Pairing of 29 active electrons in levels of a periodic 3×3×3 tight-binding lattice: quasi-spin bounds

The model keeps four levels at ε = 0, 3, 6, 9 (in model units), with room for 1, 6, 12, 8 time-reversed pairs. Of the 29 electrons, one in level 2 stays unpaired (seniority 1), and its fixed energy 3 is left out. With p_j pairs in level j, and S₊ = Σ S_j₊ creating a pair in any state,
H = 6 p₂ + 12 p₃ + 18 p₄ − G S₊S₋, G = 1.
Bound the lowest energy E in this sector.

Bounds are rounded outwards (lower ones down, upper ones up), and the terms that go into them to the safe side. Gaps come from the printed numbers, unless stated otherwise.

Blocking leaves Ω = 1, 5, 12, 8 places for 14 pairs. The levels are quasi-spins 1/2, 5/2, 6, 4, with S_j₊S_j₋ = p_j(Ω_j − p_j + 1). The Fermi sea p = (1, 5, 8, 0) gives E ≤ 126 − 1·(1·1 + 5·1 + 8·5) = 80. The total quasi-spin is ≤ 13, so its Casimir gives S₊S₋ ≤ 14·13 = 182 and E ≥ 126 − 1·182 = −56. The state φ that attains 182 fills each level to 7/13, and has energy (7/13)·318 − 182 ≤ −10.7.

Pair vibrations (RPA). Close the lowest three levels, with 18 pairs and energy 174. Let b = S_j₋/√Ω_j above and S_j₊/√Ω_j below. Then b†b is at most the number of excitations and [b, b†] ≤ 1, so Bogoliubov's sum of squares for true bosons, if stable, still bounds H from below. Give the bosons the coupling 0.12, and bound the other 0.88 of G by the Casimir. The modes solve
1/z + 5/(z − 6) + 12/(z − 12) + 8/(18 − z) = 1/0.12.
At z = 14.16 the left side is at most 0.071 + 0.613 + 5.556 + 2.084 < 1/0.12, so this chemical potential is stable, and the roots below that are ≤ 0.11, 6.52 and 14.16. Their shifts from the closed levels give the zero-point energy, and the four missing pairs count at the chemical potential, so E ≥ 174 − 4·14.16 − (0.11 − 0) − (6.52 − 6) − (14.16 − 12) − 0.88·182 ≥ −45.6.

Schur complement. The state φ draws 14 of 26 places without replacement, so its energy variance is (14·12/25)·[4500/26 − (318/26)²] ≤ 157.83. Orthogonal to φ the quasi-spin is ≤ 12, so S₊S₋ ≤ 13·12 and H ≥ 126 − 1·156 = −30. With φ's energy rounded down, the lower root of (−10.77 − E)(−30 − E) = 157.83 gives E ≥ −36.3.

Two-level pieces. Write H as a sum of three pieces, each with one step of the spectrum and a share of G, so that E is at least the sum of their minima. With q pairs above level k, a piece is tridiagonal in q, for two quasi-spins that Perron–Frobenius makes maximal.
k | piece | quasi-spins | q | lowest ≥
1 | 6 q − 0.08 S₊S₋ | 1/2, 25/2 | 13 to 14 | 64.23
2 | 6 q − 0.43 S₊S₋ | 3, 10 | 8 to 14 | −17.31
3 | 6 q − 0.49 S₊S₋ | 9, 4 | 0 to 8 | −67.41
Piece 1 has diagonal (64.4, 70.56) and off-diagonal −0.08·(√168). Shifted by −64.23, its pivots are 0.170, 0.0053 > 0.
Piece 2 has diagonal (0.7, 3.26, 7.54, 13.54, 21.26, 30.7, 41.86) and off-diagonal −0.43·(√648, √1100, √1320, 36, √1040, √588). Shifted by 17.31, its pivots are 18.0, 13.9, 10.2, 7.01, 4.36, 3.94, 32 > 0.
Summing all three, E ≥ −20.49.

Barta. No off-diagonal element of H is positive, so E is at least the least local energy Hψ/ψ of any ψ > 0. With the amplitude Π x_j^p_j on each placement of the 14 pairs, Hψ/ψ = Σ 2ε_j p_j − G[14 + (Σ p_j/x_j)(Σ (Ω_j − p_j) x_j)]. For x = 1, 0.835, 0.676, 0.532, the five lowest of the 104 fillings p and the highest are
(1, 5, 8, 0): 126 − 1·(14 + 18.823·6.96) ≥ −19.01
(0, 0, 6, 8): 216 − 1·(14 + 23.9134·9.231) ≥ −18.75
(1, 0, 5, 8): 204 − 1·(14 + 23.4341·8.907) ≥ −18.73
(1, 5, 0, 8): 174 − 1·(14 + 22.026·8.112) ≥ −18.68
(1, 5, 7, 1): 132 − 1·(14 + 19.2228·7.104) ≥ −18.56
(0, 1, 12, 1): 168 − 1·(14 + 20.829·8.064) ≥ −13.97
So E ≥ −19.01.

The projected BCS state (S₁₊ + 0.81 S₂₊ + 0.64 S₃₊ + 0.51 S₄₊)¹⁴|blocked⟩/14! has a squared norm of about 46.1, the t¹⁴ coefficient of (1 + t) (1 + 0.6561 t)⁵ (1 + 0.4096 t)¹² (1 + 0.2601 t)⁸. It has ⟨p⟩ ≈ 0.751, 3.30, 6.53, 3.41 and, from unrounded values, Σ 2ε_j⟨p_j⟩ ≤ 159.6438 and ⟨S₊S₋⟩ ≥ 176.3414, so E ≤ 159.6438 − 1·176.3414 ≤ −16.697. Barta's least and greatest local energies Hψ/ψ for a converged ψ > 0 (104 components, 10 ms) give −16.702 ≤ E ≤ −16.701, with ⟨p⟩ ≈ 0.750, 3.30, 6.55, 3.40. That upper bound is a gain of 96.701 on the sea, of which this projected state misses 0.0041%.

The column G = 1 gives the gap from each lower bound above to −16.701, as a share of that gain. The other two use their own gains, and retuned, unrounded bounds.
method | G = 0.25 | G = 1 | G = 4 | time
Casimir | 284% | 41% | 8.7% | <1 ms
bosons | 166% | 30% | 6.6% | 70 ms
Schur | 252% | 20% | 0.21% | 2 ms
two-level pieces | 61% | 3.9% | 0.23% | 30 ms
Barta | 41% | 2.4% | 0.12% | 40 ms